Delsarte–Yudin and Cohn–Woo three-point bounds for 6 axes on ℝP³ with the frame potential (1 − r²)³

N = 6 undirected axes in ℝ⁴ act as classical particles. Two at an angle θ have the distance r = sin θ. (As unit quaternions they are orientations of a rigid body, and θ is half the rotation angle.) The energy E sums (1 − r²)³ over all 15 pairs, and E₀ is its minimum.

Bounds are rounded outwards (lower ones down, upper ones up) after allowing for numerical error, which can move even a round value. The percentages that pairs and triples leave or close come from the printed bounds.

With t = cos²θ, a pair has f(t) = t³. The zonal polynomials of ℝP³ are P₁ = (4t − 1)/3, P₂ = (16t² − 12t + 1)/5, P₃ = (64t³ − 80t² + 24t − 1)/7, P₄ = (256t⁴ − 448t³ + 240t² − 40t + 1)/9, … By the addition theorem, each structure factor S_k = 1 + (1/3) Σ_pairs P_k(t) is a sum of squares. For h = Σ c_k P_k,
E = 18 c₀ − 3 h(1) + Σ_pairs (f − h) + 3 Σ_(k≥1) c_k S_k,
so E₀ ≥ 18 c₀ − 3 h(1) if h ≤ f and c₁, c₂, … ≥ 0.

Where should h touch f? The uniform moments are ⟨t^j⟩ = 1/4, 1/8, … If S₁ to S_m vanished, a particle's 5 partners would have Σ t^j = 6⟨t^j⟩ − 1 = 1/2, −1/4, … up to j = m. Rule m, the Gauss or Radau quadrature for these sums, puts w partners at each root t of a polynomial. As f's derivatives are nonnegative, its Hermite interpolant there is an h ≤ f. Each has c_k ≥ 0, and proves E₀ ≥ 3 Σ w f. The last column is the rule's own 1 + Σ w P_(m+1)(t), which no real configuration can make negative. All entries are calculated from the unrounded t and w.
m | polynomial | t (w) | f(t) | lower bound | S_(m+1)
1 | 10t − 1 | 1/10 (5) | 0.001000 | 0.01499 | 0.96
At m = 2, the rule has a root outside (0, 1). Rule 1 has S₃ = 1.5, S₄ = 0.43, S₅ = 1.4, S₆ = 0.80, S₇ = 0.96, and nothing negative up to k = 12, so by duality those degrees add nothing.

The tangent at t = 0.1 is, to 6 decimals,
h = 0.001 + 0.03(t − 0.1)
= −0.002 + 0.03t
= 0.0055 + 0.0225 P₁.
Here f − h = (t − 0.1)² f⁽²⁾(ξ)/2 ≥ 0, h(1) = 0.028 and E₀ ≥ 0.0149.

Rule 1 needs equiangular axes with Σ_z (x·z)(z·y) = (3/2) x·y. Among the 4 triangles on a pair, positive minus negative products of cosines would number (−1/2)/√t = −1.5811, so 1.209 would be positive, which isn't an integer. About one particle, each of its partners would see others at azimuthal cosines 0.24 (×1.209), −0.462 (×2.791), so (from the unrounded values) their structure factors on S² would start 0, 0, 1.85, 0.58, 0.94, 1.93.

For three distinct particles x, y, z let u = x·y, v = x·z, p = y·z − uv and q = (1 − u²)(1 − v²). The zonal polynomials of the azimuths about x become Q₀ = 1, Q₁ = p, Q₂ = (3p² − q)/2, Q₃ = (5p³ − 3pq)/2, Q₄ = (35p⁴ − 30p²q + 3q²)/8, Q₅ = (63p⁵ − 70p³q + 15pq²)/8, … Averaged over triples, for i, j of the parity of k, M_k[i, j] = 4⟨u^i v^j Q_k⟩ + ⟨u^(i+j) (1 − u²)^k⟩ is positive semidefinite, by the same addition theorem, and the Gram determinant requires q ≥ p². A semidefinite program adds this up to total degree D, and interval arithmetic verifies its bound.
D | moments | nearest shells t (w) with w > 0.06, uncertified | lower bound | seconds
8 | 14 | 0.1 (5) | no gain | 0.2
12 | 33 | 0.1 (5) | no gain | 0.5
16 | 63 | 0.1 (5) | no gain | 0.9
20 | 107 | 0.1 (5) | no gain | 3.1

The best of 1000 numerical descents has, numerically, the same distances around every particle. Its pairs lie at t = 0.101 (×12), 0.133 (×3), where f = 0.001026, 0.002357 (at the unrounded t). Its verified energy gives 0.01499 ≤ E₀ ≤ 0.01939. Pairs alone leave 23% of the upper bound. Triples close 0% of that at D = 8, 0% at D = 12, 0% at D = 16 and 0% at D = 20, leaving 23%.